Stretching zero-point energy of methanethioic S-acid

Consider the 4 bonds of methanethioic S-acid (SMILES O=CS), with the dihedral O–C–S–H near 0°, leaving out all other motion: 1 is C–S (1.790 Å, a = 1.76 Å⁻¹); 2 is C–O (1.198 Å, a = 2.25 Å⁻¹); 3 is C–H (1.117 Å, a = 1.99 Å⁻¹); 4 is S–H (1.355 Å, a = 1.73 Å⁻¹). With Δrᵢ a bond's extension and aᵢ its Morse parameter, let xᵢ = aᵢΔrᵢ ∈ ℝ, pᵢ = −i∂/∂xᵢ and yᵢ = 1 − exp(−xᵢ). Wilson's kinetic matrix and B3LYP/def2-SVP force constants, rounded and without couplings under 0.4%, give symmetric matrices g and f. In cm⁻¹, H = p·gp + y·fy, with

p·gp = 5.98p₁² + 12.4p₂² + 71.8p₃² + 51.6p₄² − 6.6p₁p₂ − 3.3p₁p₃ − 0.26p₁p₄ − 7p₂p₃,
y·fy = 23700y₁² + 70500y₂² + 30500y₃² + 34600y₄² + 14000y₁y₂ + 2400y₁y₃ + 660y₁y₄ + 5400y₂y₃.

Bound its lowest eigenvalue E. All claims are about this model, not about experiment.

Bounds, including any figure marked "at least", are rounded outwards (lower ones down, upper ones up); within lower bounds, ε and d·η/2 are rounded up, and the bonds' energies down. The percentages below come from the printed numbers.

Uncoupled, each bond would be a Morse oscillator with energy √(gᵢᵢfᵢᵢ) − gᵢᵢ/4, in all 374.970 + 931.887 + 1461.881 + 1323.274 = 4092.012. Since |2gᵢⱼpᵢpⱼ| ≤ ε(gᵢᵢpᵢ² + gⱼⱼpⱼ²) for ε = |gᵢⱼ|/√(gᵢᵢgⱼⱼ), and likewise for f, paying for the cross terms leaves the shares (0.528, 0.498, 0.802, 0.992) of the gᵢᵢ and (0.771, 0.769, 0.896, 0.988) of the fᵢᵢ. So E ≥ 239.4 + 577.06 + 1240.05 + 1310.01 = 3366.52, and with one quantum in bond 1 the next level is at least 3840.6.

Completing a square with any vector field F(x) gives p·gp ≥ div F − F·g⁻¹F. Take F = N(y − η) for a matrix N with diagonal d, so that div F = Σdᵢ(1 − yᵢ), and put η = f⁻¹d/2. What remains is a quadratic form, and

E ≥ tr N − d·η/2 whenever f − Nᵀg⁻¹N ⪰ 0.

For N = diag(275.4, 771.5, 1396, 1335.3) that matrix has the pivots 8550, 10100, 34.0, 1.96, and E ≥ 3778.2 − 30.58. The choice N = √(gf) makes the matrix vanish. Its trace is half the sum of the harmonic frequencies 688.8, 1829.1, 2672.3, 2954.1, which before their rounding is at least 4072.17. It has d = (342.93, 917.28, 1475.81, 1336.16) and η = (0.00424, 0.00518, 0.0236, 0.0193), whose unrounded values give d·η/2 ≤ 33.37.

From above, take the product of exp(−bᵢ(1 − mᵢ)xᵢ + bᵢyᵢ), with b = (62.95, 75.4, 20.61, 25.89) and means ⟨y⟩ = m = (0.00493, 0.00524, 0.0236, 0.0193). Its energy is 2029.83 (kinetic) + 2030.16 (variances) + 33.76 (m·fm). Ritz's method multiplies it by polynomials in y. Each distance below is to the best opposite bound, 4038.80 or 4038.98, relative to the anharmonic correction 33.37.

method | bound | distance | time
N diagonal | ≥ 3747.62 | 873% | 30 ms
N on bonds that meet (12 entries) | ≥ 4038.79 | 0.57% | 30 ms
N full (16 entries) | ≥ 4038.80 | 0.54% | 5 ms
degree 0 (1 function) | ≤ 4093.8 | 165% | 30 ms
degree 2 (15 functions) | ≤ 4041.6 | 8.4% | 30 ms
degree 4 (70 functions) | ≤ 4039.12 | 0.96% | 30 ms
degree 6 (210 functions) | ≤ 4038.99 | 0.57% | 50 ms
degree 8 (495 functions) | ≤ 4038.98 | 0.54% | 50 ms

Temple's inequality cannot start, since 3840.6 is 198 below the trial energy. So 4038.80 ≤ E ≤ 4038.98 for methanethioic S-acid, and the uncoupled value is too high by at least 53.

Forcing some entries of N to zero, and maximizing its trace again, shows what the 5 kinds of pair with the largest |NᵢⱼNⱼᵢ| are worth; the loss is the fall in the lower bound. Couplings are relative to the geometric mean of the diagonal, and the correlation of the y's is the Ritz state's.

pairs | bonds | in g | in f | correlation | loss
(2,3) | C–O, C–H | −0.117 | 0.058 | −0.082 | 58
(1,2) | C–S, C–O | −0.383 | 0.171 | −0.255 | 150
(1,3) | C–S, C–H | −0.080 | 0.045 | −0.048 | 29
(1,4) | C–S, S–H | −0.007 | 0.012 | −0.008 | <0.3
(2,4) | C–O, S–H | 0 | 0 | 0.001 | <0.3

For other masses, recalculate the full N, and the Ritz value at degree 8 with b and m adapted to the new g. A deuteron on bond 3 makes g₃₃ = 38.71 and 3648.08 ≤ E ≤ 3648.27. A deuteron on bond 4 makes g₄₄ = 26.59 and 3668.03 ≤ E ≤ 3668.21. In this model deuterium therefore prefers bond 3 (C–H), by at least 19 cm⁻¹.

Gaps and ratios use the printed bounds unless stated. Intermediate decimals and uncertified values are each rounded from full precision. The final lower bound is that of the full N, kept to eight decimals.